⁵⁹Ni in the f7/2–p3/2 shell model with a surface delta force, spin 1/2

⁵⁹Ni is modelled as eight protons and eleven neutrons outside an inert ⁴⁰Ca core, in the finite basis of the orbits 0f7/2 and 1p3/2 at ε = 0 and 2.1 MeV. They interact only through the surface delta force −4πA δ(Ω₁₂), with all radial integrals set to 1 and A = 0.5 MeV. Bound E, the lowest of the 31 levels with spin I = 1/2.

Bounds are rounded outwards (lower ones down, upper ones up). Gaps come from the printed numbers, and each set of other percentages is rounded to sum to 100%, counting any unlisted rest.

Diagonal elements of the interaction V, in MeV:
f7/2–f7/2, J = 0…7: −2.00, −1.05, −0.48, −0.49, −0.23, −0.47, −0.12, −0.82
f7/2–p3/2, J = 2…5: −0.69, −0.76, −0.06, −1.33 (T = 0) and −1.03, 0, −0.32, 0 (T = 1)
p3/2–p3/2, J = 0…3: −1.00, −0.60, −0.20, −0.60
Between J = 0 pairs in f7/2, p3/2, V ≈ [−2.00, −1.41; −1.41, −1.00].

Average over all determinants of protons (f7/2)⁸, neutrons (f7/2)⁸ (p3/2)³. Pair counts times means of the unrounded V, isospin 0 then 1, are 36·(−0.6667) + 84·(−0.2857) for f7/2–f7/2, 12·(−0.7500) + 36·(−0.2500) for f7/2–p3/2 and 3·(−0.3333) for p3/2–p3/2. With Σε = 6.3, this centroid, taken without regard to spin, is −60.70.

H is the sum over 171 pairs of V + (ε₁ + ε₂)/18, whose lowest eigenvalues, with their (J, T), are at least −2.927 (0, 1), −1.712 (5, 0), −1.711 (3, 0) and −1.610 (2, 1). So E ≥ 171·(−2.927) ≥ −500.52. By Sasaki's bound one pair state holds at most (19 − 1)/2 = 9 pairs, so filling the multiplets gives E ≥ 27·(−2.927) + 99·(−1.712) + 45·(−1.711) ≥ −325.52.

Minimizing ⟨H⟩ over two-body density matrices that obey necessary conditions gives a lower bound. Coupled to good angular momentum, the matrix has 30 entries, with ⟨I²⟩ = 3/4 and ⟨T²⟩ ≥ 15/4. D, Q and G require ⟨O†O⟩ ≥ 0 for O = aa, a†a† and a†a, and T1 and T2 require ⟨O†O + OO†⟩ ≥ 0 for a†a†a† and a†a†a, in blocks labelled by the rank and isospin of O. Where a row's optimum clearly violates a block not yet imposed, one is named. The last row gives up isospin averaging, to fix exactly Z = 8 valence protons.
conditions | blocks, largest size | E ≥ | gap | violated eigenvalue | time
D | 12, 3 | −300.17 | 7984% | G(1, 0): −15 | 10 ms
DQ | 24, 3 | −73.06 | 413% | G(1, 0): −1.0 | 20 ms
DG | 28, 4 | −69.78 | 304% | Q(3, 0): −0.20 | 20 ms
DQG | 40, 4 | −65.31 | 155% | T2(5/2, 1/2): −0.069 | 30 ms
+T1 | 58, 12 | −65.31 | 155% | T2(5/2, 1/2): −0.069 | 70 ms
+T2 | 79, 34 | −64.39 | 124% | – | 0.2 s
+sharp Z | 86, 68 | −62.62 | 65% | – | 2 s
From above, diagonalization (579 states, 0.3 s) gives −60.66. So −62.62 ≤ E ≤ −60.66 MeV, with the lower bound from the +sharp Z row, whose own certificate isn't printed. Gaps to that upper bound are shares of 3.00 MeV, the depth of V's lowest eigenvalue.

In the trial state, the DQG certificate's squares make up its gap of 4.65 MeV (G 55%, Q 45%). Of its 16 G blocks, these matter most. Listed, from unrounded values, are the lowest eigenvalue at the DQ optimum, the MeV lost if the block is dropped, its squares' value in the trial state, and the main transitions in its leading square.
block | eigenvalue | loss | value | transitions
(3, 0) | −1.02 | 1.4 | 1.69 | 57% p3/2→p3/2, 29% p3/2→f7/2, 12% f7/2→f7/2
(5, 0) | −0.36 | 0.62 | 0.38 | 88% p3/2→f7/2, 11% f7/2→p3/2
(1, 0) | −1.02 | 0.24 | 0.43 | 100% f7/2→f7/2

The orbits' occupations (uncertified), and the number of pairs in the fullest J = 0 isotriplet:
optimum | f7/2 | p3/2 | pairs
DQ | 13.73 | 5.27 | 8.82
DQG | 14.75 | 4.25 | 3.44
+T1 | 14.75 | 4.25 | 3.44
+T2 | 14.67 | 4.33 | 3.23
diagonalization | 14.24 | 4.76 | 2.48

With ⟨H⟩ ≤ −60.66 added, the last rung proves that the lowest state has, on average, 13.01 to 15.69 nucleons in f7/2 and 3.31 to 5.99 in p3/2. So f7/2 holds at least 0.31 fewer than the 16 of simple filling.